Local energies of the spin-1 XXZ chain with rhombic anisotropy

Each site n ∈ ℤ has a spin Sₙ of length 1 (ħ = 1), and

H = Σₙ [SˣₙSˣₙ₊₁ + SʸₙSʸₙ₊₁ + 1.5 SᶻₙSᶻₙ₊₁ − 0.5 [(Sˣₙ)² − (Sʸₙ)²]].

Bound the ground-state energy per site, e, by Barta's inequality with Jastrow functions.

Bounds are rounded outwards (lower ones down, upper ones and ⟨H⟩ up), but a fraction's decimal after ≈ is rounded to the nearest. Gaps come from the printed bounds.

Turning S₁, S₃, … by π about z leaves no positive off-diagonal element. The ground state is then nonnegative, so for any ψ > 0, e is an average of the local energy Hψ/ψ per site over configurations, and at least its minimum. For spins of length s and z component m, put ψ = φ Π √binomial(2s, s + m). A step from m to m ± 1 then contributes s ∓ m in place of a square root. In patterns, +, 0 and − are m = 1, 0 and −1.

For φ = 1 the local energy is 1 on the repeated pattern +, −1 on 0, −1.25 on +0, −4 on +−, −7/3 on ++− and −2.625 on +0+−, and a search of all patterns finds nothing lower than −4.

For φ = Πₙ u^((Sᶻₙ)²), lowering Sᶻₙ and raising Sᶻₙ₊₁ multiplies φ by u^(−2Sᶻₙ + 2Sᶻₙ₊₁ + 2); lowering Sᶻₙ twice, by 1 (with the values before the move).

pattern | local energy | at u = 5/3
+ | 1 | 1.0000
0 | −u² | −2.7778
+0 | −1.25 | −1.2500
+− | −2 − 2u⁻² | −2.7200
+000 | −0.625 − 0.5u² | −2.0139

Each piece of the local energy depends on at most two consecutive spins, so a configuration is a path through overlapping words, and the lowest is a cycle. The table shows a few, including the lowest from a search of them all, the pattern 0, so e ≥ −25/9 ≈ −2.7778. In units of 1/450, the pieces that depend on a word's last spin and on none later add up to 450 on ++, −450 on +0, −1224 on +−, −675 on 0+, −1250 on 00, −675 on 0−, −1224 on −+, −450 on −0, 450 on −−. Each is at least −1250.

For φ = Πₙ u^((Sᶻₙ)²) v^(SᶻₙSᶻₙ₊₁), lowering Sᶻₙ and raising Sᶻₙ₊₁ multiplies φ by u^(−2Sᶻₙ + 2Sᶻₙ₊₁ + 2) v^(−Sᶻₙ₋₁ + Sᶻₙ − Sᶻₙ₊₁ + Sᶻₙ₊₂ − 1); lowering Sᶻₙ twice, by v^(−2Sᶻₙ₋₁ − 2Sᶻₙ₊₁).

pattern | local energy | at u = 9/8, v = 7/11
+ | 1.5 − 0.5v⁻⁴ | −1.5489
0 | −u²v⁻¹ | −1.9888
+0 | −0.25 − v | −0.8864
+− | −1.5 − 2u⁻²v³ − 0.5v⁴ | −1.98923
++0−−0 | 0.5 − v⁻² | −1.9694

With words of four spins, the search finds no cycle below the pattern +−, so e ≥ −1.9893.

A matrix-product state of bond dimension 32 gives e ≤ −1.782. Each row below optimizes one factor for every product of z components of its type and of even degree. The factors printed above were simplified, so a row of the same type can do better. A gap is the distance to −1.782 as a fraction of |e| ≈ 1.782.

products | factors | e ≥ | gap | some lowest patterns | ⟨H⟩ in ψ | time
one site | 1 | −2.733 | 53% | 0, +− | −1.150 | 0.01 s
pairs, distance ≤ 1 | 2 | −1.986 | 11% | 0, +−, ++0−−0 | −1.643 | 0.01 s
pairs, distance ≤ 2 | 3 | −1.961 | 10% | 0, +−, ++−− | −1.635 | 0.01 s
pairs, distance ≤ 3 | 4 | −1.906 | 7.0% | +, 0, +− | −1.644 | 0.03 s
pairs, distance ≤ 4 | 5 | −1.897 | 6.5% | +, 0, +− | not computed | 0.3 s
degree ≤ 4, distance ≤ 2 | 8 | −1.898 | 6.5% | 0, +−, ++−− | −1.662 | 0.02 s
degree ≤ 4, distance ≤ 3 | 17 | −1.841 | 3.3% | +−, ++0, +++− | −1.687 | 0.1 s

So local energies and that state give −1.841 ≤ e ≤ −1.782. The lower bound comes from the optimized factors of the row “degree ≤ 4, distance ≤ 3”, by a separate certificate that is not printed. For comparison, locally translation-invariant density matrices on four spins give e ≥ −1.866 (0.05 s), a gap of 0.084, which is 1.4 times wider than the 0.059 of local energies.